Relaxation rate of a kinetically constrained three-state chain

In equilibrium the sites of an infinite chain independently hold 0, 1 or 2, with probabilities 1/2, 1/4 and 1/4. Site i is redrawn at rate 1 in the surroundings 0·1, 1·0, 1·1, 1·2, 2·1 (the dot is site i), and is frozen otherwise. Bound the generator's gap Δ.

All bounds are rounded outwards (lower ones down, upper ones up). The percentage width comes from the printed bounds.

Minus the generator is H = Σhᵢ, where hᵢ = g(1 − average over site i), and the rate g depends on the context, which is written with a dot for that site. A site with 1 on its right is always mobile, so that string can spread to free any site, and only constants are invariant.

On 2 free sites (in parentheses) between fixed ones, the nonzero blocks of H are
0(00,01,02,10,11,12,20,21,22)1 (and 3 more with this spectrum): [[2,−1,−1,0,0,0,0,0,0], [−2,5,−1,0,−1,0,0,−1,0], [−2,−1,3,0,0,0,0,0,0], [0,0,0,2,−1,−1,0,0,0], [0,−2,0,−2,6,−1,0,−1,0], [0,0,0,−2,−1,3,0,0,0], [0,0,0,0,0,0,2,−1,−1], [0,−2,0,0,−1,0,−2,6,−1], [0,0,0,0,0,0,−2,−1,3]]/4, characteristic polynomial x(x − 1)⁴(4x² − 8x + 1)², eigenvalues 0, (2 − √3)/2 (×2), 1 (×4), (2 + √3)/2 (×2)
0(01,10,11,12,21)0 (and 3 more with this spectrum): [[2,0,−1,0,−1], [0,2,−1,−1,0], [−2,−2,6,−1,−1], [0,−2,−1,3,0], [−2,0,−1,0,3]]/4, eigenvalues 0, 1/4, 1 (×2), 7/4
1(00,01,02,10,11,12,20,21,22)1: [[4,−1,−1,−1,0,0,−1,0,0], [−2,5,−1,0,−1,0,0,−1,0], [−2,−1,5,0,0,−1,0,0,−1], [−2,0,0,5,−1,−1,−1,0,0], [0,−2,0,−2,6,−1,0,−1,0], [0,0,−2,−2,−1,6,0,0,−1], [−2,0,0,−1,0,0,5,−1,−1], [0,−2,0,0,−1,0,−2,6,−1], [0,0,−2,0,0,−1,−2,−1,6]]/4, eigenvalues 0, 1 (×4), 2 (×4)

Upper bounds. A test function Σₓe^(ikx)uₓ gives Δ ≤ f/S, its Dirichlet form over its variance, per site. Below, [w] is 1 where the string w occurs and 0 elsewhere. For u = [000] at k = 0, f sums probability × rate × |change|² over one direction of each move that contributes: 00(1→0)1 1/64 × 1/2 × 1; 00(2→0)1 1/64 × 1/2 × 1; 1(1→0)00 1/64 × 1/2 × 1; 1(2→0)00 1/64 × 1/2 × 1. S is the Fourier sum of the covariances at all distances. The best few distinct bounds from each length of string, with k the best multiple of π/2 or π/3 for each u:
u | mean | covariance at distance 0, 1, … | k | S | f | Δ ≤
[0] | 1/2 | 1/4 | 0 | 1/4 | 7/64 | 7/16
[00] | 1/4 | 3/16, 1/16 | 0 | 5/16 | 1/16 | 1/5
[02] | 1/8 | 7/64, −1/64 | π | 9/64 | 5/128 | 5/18
[000] | 1/8 | 7/64, 3/64, 1/64 | 0 | 15/64 | 1/32 | 2/15
[020] | 1/16 | 15/256, −1/256, 1/256 | π | 19/256 | 1/64 | 4/19
Optimizing u on 1, 2, 3, 4, 5 sites (2, 6, 18, 54, 162 parameters, 0.1 s) gives Δ ≤ 7/16, 0.0777, 0.0417, 0.0305, 0.0243 at k = 0.

Lower bounds. Let εₘ be the least nonzero level of m consecutive terms with the worst fixed boundary. Terms more than 1 apart commute, so their products are ≥ 0, and ‖h‖ ≤ 1. Squaring the block and adding its translates, as Knabe did, then gives Δ ≥ (mεₘ − 1)/(m − 1), which no length below makes positive. More flexibly, a semidefinite program makes Σᵢⱼhᵢhⱼ/(m − |i − j|) − γΣhᵢ/m + Y⊗1 − 1⊗Y ≥ 0 on the block, where Y acts on the excited states of m − 1 terms, within each class of strings that they connect. Over all translates Y cancels and only distant products are missing, so H² ≥ γH and Δ ≥ γ.
m | largest matrix | εₘ ≥ | that boundary | unknowns in Y | γ | seconds
2 | 9 | 0.1339 | 0…1 | 15 | fails (≈ −0.58) | 0.02
3 | 27 | 0.0372 | 0…1 | 220 | fails (≈ −0.030) | 0.05
4 | 81 | 0.0212 | 0…1 | 2439 | 0.00179 | 5
5 | 243 | 0.0152 | 0…1 | – | not run | 0.2

What mattered at m = 4. Each version of that inequality is limited by a worst block state (uncertified), whose products at distance 0, 1, … add up to about the best γ, in units of its energy. With Y = 0 it has 14, 36, 36, 14% of its energy on successive terms (averaged over degenerate states), whereas Y forces equal shares.
version | % of its energy in the leading contexts | products by distance | γ
Y = 0 | 0·1: 27, 1·0: 27, 1·1: 18, 1·2: 14, the rest: 14 | 1.000, −1.326, 0.073, 0.003 | none
no products beyond distance 1 | 1·1: 32, 0·1: 21, 1·0: 21, 1·2: 13, the rest: 13 | 1.000, −1.298 | none
full | 0·1: 30, 1·0: 30, 1·2: 15, 2·1: 15, the rest: 10 | 1.0000, −1.0666, 0.0658, 0.0025 | 0.00179

So 0.00179 ≤ Δ ≤ 0.0243, a width of 93% of the upper bound.